The size of the ground state of a Song–Lin-type potential for charmonium, from energies alone

In the continuum in three dimensions, H = −0.625∇² + V(r), in GeV and GeV⁻¹, for two quarks of mass 1.6, with V(r) = −0.9/√r + 0.5√r. Without its wavefunction, bound the ground state's kinetic energy ⟨T⟩, ⟨r²⟩, ⟨1/r⟩, the density at the origin, and the polarizability α, defined by the second-order shift −½αF² under a potential Fz. Each gap is relative to the middle of its interval.

Bounds are rounded outwards (lower ones down, upper ones up), and the least transition energy Δ is rounded down. Gaps and other percentages come from the printed numbers.

Validated node counts give 0.2767152 < E < 0.2767153 for the ground state, and put the lowest p level above 0.6923969. So every dipole transition costs at least Δ = 0.415681. The Thomas–Reiche–Kuhn sum Σ(Eₙ − E)|⟨n|z|0⟩|² = 0.625 then gives ⟨r²⟩ ≤ 1.875/Δ ≤ 4.5107 and ⟨T⟩ ≥ 3Δ/4 ≥ 0.31176 (Bertlmann–Martin).

For any f, the ground-state energy E(δ) of H + δf is concave in δ, with slope ⟨f⟩ at 0. So ⟨f⟩ lies between (E(δ) − E)/δ and (E − E(−δ))/δ, which need only lower bounds on E(±δ) and the upper bound on E. A numerical wavefunction was used to choose the size of δ, but any δ gives valid bounds.

For f = T, which changes the mass:
δ | E(δ) above | lower | E(−δ) above | upper | gap
0.1 | 0.30993 | 0.332 | 0.23993 | 0.368 | 10%
0.02 | 0.2836209 | 0.3452 | 0.2696680 | 0.3524 | 2.1%
0.004 | 0.2781075 | 0.3480 | 0.2753173 | 0.3495 | 0.43%

For f = r², H − δf is unbounded below, which gives no upper bound:
δ | E(δ) above | lower
0.01 | 0.31717 | 4.04
0.002 | 0.2852157 | 4.250
0.0004 | 0.2784346 | 4.298

For f = 1/r:
δ | E(δ) above | lower | E(−δ) above | upper | gap
0.05 | 0.312720 | 0.720 | 0.239655 | 0.742 | 3.0%
0.01 | 0.2839996 | 0.7284 | 0.2693886 | 0.7327 | 0.59%
0.002 | 0.2781754 | 0.73005 | 0.2752533 | 0.73100 | 0.13%

For f = V′ = 0.05(9/r + 5)/√r:
δ | E(δ) above | lower | E(−δ) above | upper | gap
0.05 | 0.303257 | 0.530 | 0.249382 | 0.547 | 3.2%
0.01 | 0.2820856 | 0.5370 | 0.2713132 | 0.5403 | 0.61%
0.002 | 0.2777918 | 0.53825 | 0.2756373 | 0.53900 | 0.14%

From ⟨T⟩ ≤ 0.3495, Heisenberg's inequality gives ⟨r²⟩ ≥ 1.40625/⟨T⟩ ≥ 4.0236, and its Coulomb version gives ⟨1/r⟩ ≤ √(⟨T⟩/0.625) ≤ 0.74780. The first is exact for a Gaussian and the second for an exponential. At the uncertified true values, ⟨T⟩ ≈ 0.34877, ⟨r²⟩ ≈ 4.3112 and ⟨1/r⟩ ≈ 0.73054, these two inequalities miss by 6.5% and 2.3%, while the sum rule misses ⟨r²⟩ by 4.6% and ⟨T⟩ by 11%.

Altogether 4.298 ≤ ⟨r²⟩ ≤ 4.5107. Since α = 2Σ|⟨n|z|0⟩|²/(Eₙ − E), Cauchy–Schwarz with the sum rule gives α ≥ ⟨r²⟩²/2.8125 ≥ 6.56 (Kirkwood), and replacing each denominator by Δ gives α ≤ 2⟨r²⟩/(3Δ) ≤ 7.24. By Schwinger's identity, |ψ(0)|² = ⟨V′⟩/(2.5π) is between 0.068532 and 0.068628.

The same steps for other parameters, each with its own small δ:
- V = −0.6/√r + 0.5√r has Δ = 0.35242 and 0.2643 ≤ ⟨T⟩ ≤ 0.2903, so 4.844 ≤ ⟨r²⟩ ≤ 5.321, which miss the uncertified 5.1299 by 5.6% and 3.7%. Concavity gives ⟨r²⟩ ≥ 5.119, so 9.31 ≤ α ≤ 10.1.